Second-order bounds on the quadrupole moment Θ_xx of heptafulvene

Heptafulvene, C₈H₈, is the planar ring C(CH₂)–CH–CH–CH–CH–CH–CH, numbered 1 to 7 in that order, with C8 on C1. The ring atoms lie on a circle in the yz plane, with z pointing from its centre to C1 and numbers increasing from +z towards +y, and outside bonds are radial (120° angles within substituents). Its bonds, and their symmetric copies, are C1–C2 = 1.47, C2–C3 = 1.36, C3–C4 = 1.45, C4–C5 = 1.36, C1–C8 = 1.37 and C–H = 1.09 Å. Ĥ is the Coulomb Hamiltonian of 8 π electrons (48 more are frozen) in 8 orbitals: π₁² π₂² π₃² π₄² of Hartree–Fock (RHF) in cc-pVDZ, and the 4 virtual π combinations closest to the STO-3G space. Its rounded integrals define a finite-basis problem, not the continuum one. Energies are in Eh, with totals counted from E(RHF) = −307.557 Eh. The Fock levels are π₁ −0.496 (17% on C1), π₂ −0.404 (25% on C1), π₃ −0.386 (26% each on C3 and C6), π₄ −0.257 (30% on C8), π₅ 0.162 (22% each on C2 and C7), π₆ 0.204 (34% on C8), π₇ 0.416 (27% each on C4 and C5) and π₈ 0.430 (34% on C1). Percentages are uncertified weights of orbitals on atoms and, below, of vectors in excitations i → a of the RHF determinant (only the largest are listed).

ψ is the lowest of 900 ¹A₁ states (in C₂v), and A is the quadrupole moment Θ_xx, ½Σq(3x² − r²) over all charges q, about the centre of nuclear charge (in ea₀²). Operators are projected on these states. Enclose ⟨A⟩ in ψ with a width quadratic in the error of the trial states φ: configuration interaction truncated by excitation rank. A sharp floor under the second level may be used. Bounds are rounded outwards. Widths are taken from the printed bounds; other table entries, intermediate steps and diagnostics use unrounded values.

As exceptions, shares of the width and ratios quoted in the text come from the printed numbers. The bound s on the sine of φ's angle to ψ is rounded up.

The one-electron matrix of A has the rounded eigenvalues 1.36, 2.49, 2.68, 4.3, 4.45, 5.64, 6.51, 10.93, and the nuclei and frozen electrons add −42.47. Filling the unrounded ones from either end with 4 pairs gives A₋ = −20.9 ≤ A ≤ A₊ = 12.6. The second ¹A₁ level (22% π₄ → π₆), rounded down, is β = 0.171. A verified Cholesky factorization of Ĥ − β plus a rank-one term proves that only ψ lies below it (this step needs the whole matrix, and is not timed below). Let E and a be the means in φ, r = (Ĥ − E)φ, σ = ‖r‖ and f = (A − a)φ. By Temple and Eckart, the sine of φ's angle to ψ is at most s = σ/√(σ² + (β − E)²).

For x ⊥ φ, subtracting [Ĥ, |x⟩⟨φ| − |φ⟩⟨x|] from A leaves ⟨A⟩ unchanged since ψ is an eigenstate (the hypervirial theorem). In φ, the mean becomes a′ = a − 2⟨r, x⟩ and the spread ρ = ‖f − Kx‖, where K is Ĥ − E projected off φ. Splitting ψ along and across φ then puts ⟨A⟩ between a′ ∓ 2sρ + s²(A∓ − a′ ∓ 2σ‖x‖), and solving Kx ≈ f removes the term linear in s.

CISDTQ5 has E = −0.1016 and σ = 0.02364, so s = 0.02364/√(0.02364² + 0.2726²) < 0.0865. It has a = −8.122, ‖f‖ = 5.138 and ⟨r, f⟩ = −1.19×10⁻⁵. On f, K has mean 0.49485 and root mean square 0.50787, so the best multiple is x = (0.49485/0.50787²) f = 1.92 f, with ρ = 5.138×√(1 − (0.49485/0.50787)²) ≈ 1.16. With x minimizing ρ among m vectors f, Kf, …:
m | ms | ρ | ‖x‖ | a′ | 2sρ | lower | upper
0 | – | 5.14 | 0 | −8.122 | 0.888 | −9.2 | −7.0
1 | 2 | 1.16 | 9.86 | −8.122 | 0.200 | −8.43 | −7.76
2 | 4 | 0.663 | 10.5 | −8.115 | 0.115 | −8.33 | −7.84
4 | 7 | 0.216 | 10.9 | −8.121 | 0.0373 | −8.26 | −7.92
8 | 10 | 0.0253 | 11.0 | −8.120 | 0.00438 | −8.23 | −7.95
16 | 15 | 0.000253 | 11.0 | −8.120 | 4.37×10⁻⁵ | −8.22 | −7.96

At m = 8 the bounds are −8.120 − 0.00438 − 0.00747×(12.78 + 0.52) and −8.120 + 0.00438 + 0.00747×(20.72 + 0.52). The two terms in ρ are then 3.1% of the width, against 81% at m = 0. The last x is 31% π₂ → π₆, 24% π₄ → π₆ and 14% π₄ → π₈, and its largest contributions to a′ − a are 0.00016 (π₁² π₃² π₄² → π₅² π₆² π₇²), 0.00010 (π₁² π₂ π₃² π₄ → π₅² π₆² π₇²) and 9.8×10⁻⁵ (π₁ π₂² π₃ π₄² → π₅² π₆² π₇ π₈).

Diagonalization gives −8.1194, from which these errors are counted. Each row uses the first m within 15% of its best width (before clipping to A's range), and the last column divides its width by 0.127, the distance from RHF's −8.246 to the uncertified true −8.119 (A₋ or A₊ marks a bound no better than that):
φ | dimension | σ | s | error of a | of the last a′ | width at m = 0 | m used | lower | upper | relative width
RHF | 1 | 0.272 | 0.847 | −0.13 | −0.42 | 34 | 1 | A₋ | A₊ | 260
CISD | 81 | 0.109 | 0.384 | −0.040 | −0.030 | 14 | 4 | −10.6 | −4.5 | 48
CISDT | 289 | 0.106 | 0.373 | −0.041 | −0.026 | 13 | 4 | −10.5 | −4.7 | 46
CISDTQ | 611 | 0.0263 | 0.0961 | −0.0030 | −0.00092 | 2.4 | 8 | −8.25 | −7.91 | 2.7
CISDTQ5 | 819 | 0.0236 | 0.0865 | −0.0023 | −0.00070 | 2.2 | 8 | −8.23 | −7.95 | 2.2
CISDTQ56 | 891 | 0.00311 | 0.0115 | −4.3×10⁻⁵ | −8.2×10⁻⁶ | 0.25 | 16 | −8.1211 | −8.1166 | 0.035

From CISD to CISDTQ56, s falls 33-fold, the plain width 56-fold and the corrected one 1400-fold. The RHF value, −8.24633, is first excluded by CISDTQ5, and CISDTQ56 proves that correlation in this space raises ⟨A⟩ by 0.1252 to 0.1298 ea₀². ⟨A⟩ is negative, as CISD is the first to prove. Of the uncertified shift, 0.127, changes of occupation (chiefly π₂ −0.066, π₃ −0.071, π₄ −0.114, π₅ +0.107 and π₆ +0.101) supply 0.235. The other −0.108 is off-diagonal, A_pq times the density matrix, with its largest terms from π₄–π₆ (2×1.80×(−0.0336) ≈ −0.12), π₂–π₆ (2×2.63×0.0148 ≈ 0.078) and π₃–π₅ (2×0.957×(−0.0282) ≈ −0.054).